When does the finite-range well √r first bind in the d wave? Pointwise and averaged bounds

Take H = −∇² − g v(r) (ħ = 1, mass ½) in the continuum in three dimensions, with v(r) = √r for r < 1 and v = 0 beyond. Bound states with ℓ = 2 appear at g = g₁, g₂, …. Write the radial function at zero energy as r²f, and bound g₁ by iterating from f₀ = 1 − 5r²/7. Compare the start 1 − 5r⁴/9, and the case of ℓ = 3.

Bounds are rounded outwards (lower ones down, upper ones up), and Temple's parameter ρ is rounded down. Errors and gaps come from the printed numbers.

Let h = Gf be the bounded solution of −h″ − 6h′/r = v f on r ≤ 1 with h′(1) = −5h(1), which joins on to the radial function 1/r³ outside. G has a positive kernel and eigenvalues 1/gⱼ, so g₁ lies between the extremes of f/Gf for any positive f (Collatz–Wielandt). Put fₙ₊₁ = Gfₙ.

v f₀ = √r − 5r^(5/2)/7
f₁ = 76/1575 − 4r^(5/2)/75 + 20r^(9/2)/1197
f₀/f₁ has an interior minimum just above 20.4 at r ≈ 0.30, and has its maximum (2/7)/(116/9975) = 1425/58 ≈ 24.569 at r = 1.
v f₁ = 76√r/1575 − 4r³/75 + 20r⁵/1197
f₂ = 3848/1745625 − 304r^(5/2)/118125 + 2r⁵/1875 − 5r⁷/25137
f₁/f₂ has its minimum (76/1575)/(3848/1745625) = 63175/2886 ≈ 21.890 at r = 0, and has its maximum (116/9975)/(373/748125) = 8700/373 ≈ 23.324 at r = 1.
v f₂ = 3848√r/1745625 − 304r³/118125 + 2r^(11/2)/1875 − 5r^(15/2)/25137
f₃ = 4958/50765625 − 15392r^(5/2)/130921875 + 152r⁵/2953125 − 8r^(15/2)/703125 + 20r^(19/2)/13850487
f₂/f₃ has its minimum (3848/1745625)/(4958/50765625) = 74100/3283 ≈ 22.571 at r = 0, and has its maximum (373/748125)/(2794/129140625) = 1352125/58674 ≈ 23.045 at r = 1. Then f₄ is found in the same way, but not written out.

G is symmetric, so aᵢ₊ⱼ = ∫₀¹ r⁶ v fᵢ fⱼ dr depends only on i + j, and each aₖ/aₖ₊₁ is a Rayleigh quotient above g₁.
a₀ = 2/15 − 20/133 + 50/1127 = 8776/321195 ≈ 0.02732297
a₁ = 152/23625 − 8/2205 − 2/375 + 82/17955 − 50/58653 = 458/385875 ≈ 0.001186913, a₀/a₁ = 2303700/100073 ≈ 23.02020
a₂ ≈ 0.00005168756, a₁/a₂ ≈ 22.96322
a₃ ≈ 2.252457×10⁻⁶, a₂/a₃ ≈ 22.94719
a₄ ≈ 9.817823×10⁻⁸, a₃/a₄ ≈ 22.94253

Temple's inequality needs a number ρ ≤ g₂. Here Tr G = ∫₀¹ r v dr/5 = 2/25 = 0.08, so g₁ ≤ a₁/a₂ ≤ 22.97 gives g₂ ≥ 1/(2/25 − 1/22.97) ≥ 27.4. Likewise Tr G² = 4/1875 ≈ 0.0021333 gives g₂ ≥ 64.8. With ρ = 64.8, g₁ ≥ (ρaₖ₊₁ − aₖ)/(ρaₖ₊₂ − aₖ₊₁) if the numerator is positive, and k = 0 gives about 0.0495890/0.00216244. The row for fₙ gives the extremes of fₙ₋₁/fₙ, and then Temple's lower and Rayleigh's upper bound from the unrounded moments up to a₂ₙ, each pair with its relative gap.

iterate | least ratio | greatest | gap/g₁ | Temple | Rayleigh | gap/g₁
f₁ | 20.4 | 24.6 | 18% | 22.9319 | 22.964 | 0.14%
f₂ | 21.8 | 23.33 | 6.7% | 22.93997 | 22.9426 | 0.011%
f₃ | 22.57 | 23.05 | 2.1% | 22.940528 | 22.94076 | 0.0010%
f₄ | 22.82 | 22.971 | 0.66% | 22.9405746 | 22.940595 | 0.000089%

A validated node count gives 22.9405791 < g₁ < 22.9405792, and g₂ ≈ 76.90. Measured from the middle of that interval, the last step divided the least ratio's error by 3.1 and Rayleigh's by 11.

Starting instead from f₀ = 1 − 5r⁴/9:
v f₀ = √r − 5r^(9/2)/9
f₁ = 184/2925 − 4r^(5/2)/75 + 20r^(13/2)/2691
f₀/f₁ has its minimum 1/(184/2925) = 2925/184 ≈ 15.897 at r = 0, and has its maximum (4/9)/(88/5175) = 575/22 ≈ 26.136 at r = 1.
v f₁ = 184√r/2925 − 4r³/75 + 20r⁷/2691
f₂ = 3568/1164375 − 736r^(5/2)/219375 + 2r⁵/1875 − 10r⁹/169533
f₁/f₂ has its minimum (184/2925)/(3568/1164375) = 119025/5798 ≈ 20.529 at r = 0, and has its maximum (88/5175)/(1948/2716875) = 11550/487 ≈ 23.717 at r = 1.
a₀ = 2/15 − 20/207 + 50/2511 = 16352/288765 ≈ 0.05662736
a₁ = 368/43875 − 2/375 − 16/5265 + 748/282555 − 50/217971 = 1552/637875 ≈ 0.002433079, a₀/a₁ = 1609650/69161 ≈ 23.27395
a₂ ≈ 0.0001056180, a₁/a₂ ≈ 23.03659
So a₁/a₂ gives g₁ ≤ 23.037, an error of 0.42% instead of 0.10%, and f₁/f₂ lies between 20.5 and 23.72, a gap of 14% instead of 6.7%.

For ℓ = 3, the radial function is r³f, −h″ − 8h′/r = v f with h′(1) = −7h(1), and aᵢ₊ⱼ = ∫₀¹ r⁸ v fᵢ fⱼ dr. From f₀ = 1 − 7r²/9:
v f₀ = √r − 7r^(5/2)/9
f₁ = 92/2835 − 4r^(5/2)/95 + 28r^(9/2)/1863
f₀/f₁ has an interior minimum just above 30.5 at r ≈ 0.26, and has its maximum (2/9)/(148/27531) = 3059/74 ≈ 41.338 at r = 1.
v f₁ = 92√r/2835 − 4r³/95 + 28r⁵/1863
f₂ = 4616/4817925 − 368r^(5/2)/269325 + r⁵/1425 − 2r⁷/13041
f₁/f₂ has its minimum (92/2835)/(4616/4817925) = 351785/10386 ≈ 33.871 at r = 0, and has its maximum (148/27531)/(3/21413) = 1036/27 ≈ 38.370 at r = 1.
a₀ = 2/19 − 28/207 + 98/2187 = 14152/955719 ≈ 0.01480770
a₁ = 184/53865 − 8/3645 − 1/285 + 604/176985 − 49/67068 = 17/43092 ≈ 0.0003945048, a₀/a₁ = 396256/10557 ≈ 37.53491
a₂ ≈ 0.000010568706, a₁/a₂ ≈ 37.32763
a₃ ≈ 2.8366239×10⁻⁷, a₂/a₃ ≈ 37.25804
a₄ ≈ 7.6183981×10⁻⁹, a₃/a₄ ≈ 37.23386
Tr G² = 4/4655 ≈ 0.00085929 and g₁ ≤ a₁/a₂ ≤ 37.33 allow ρ = 84. Temple's quotient at f₂ is about 0.00001325894/(3.562831×10⁻⁷), so the moments give 37.2146 ≤ g₁ ≤ 37.234, while f₁/f₂ lies between 33.8 and 38.4. These gaps are 0.052% and 12% of the node count's g₁ ≈ 37.22.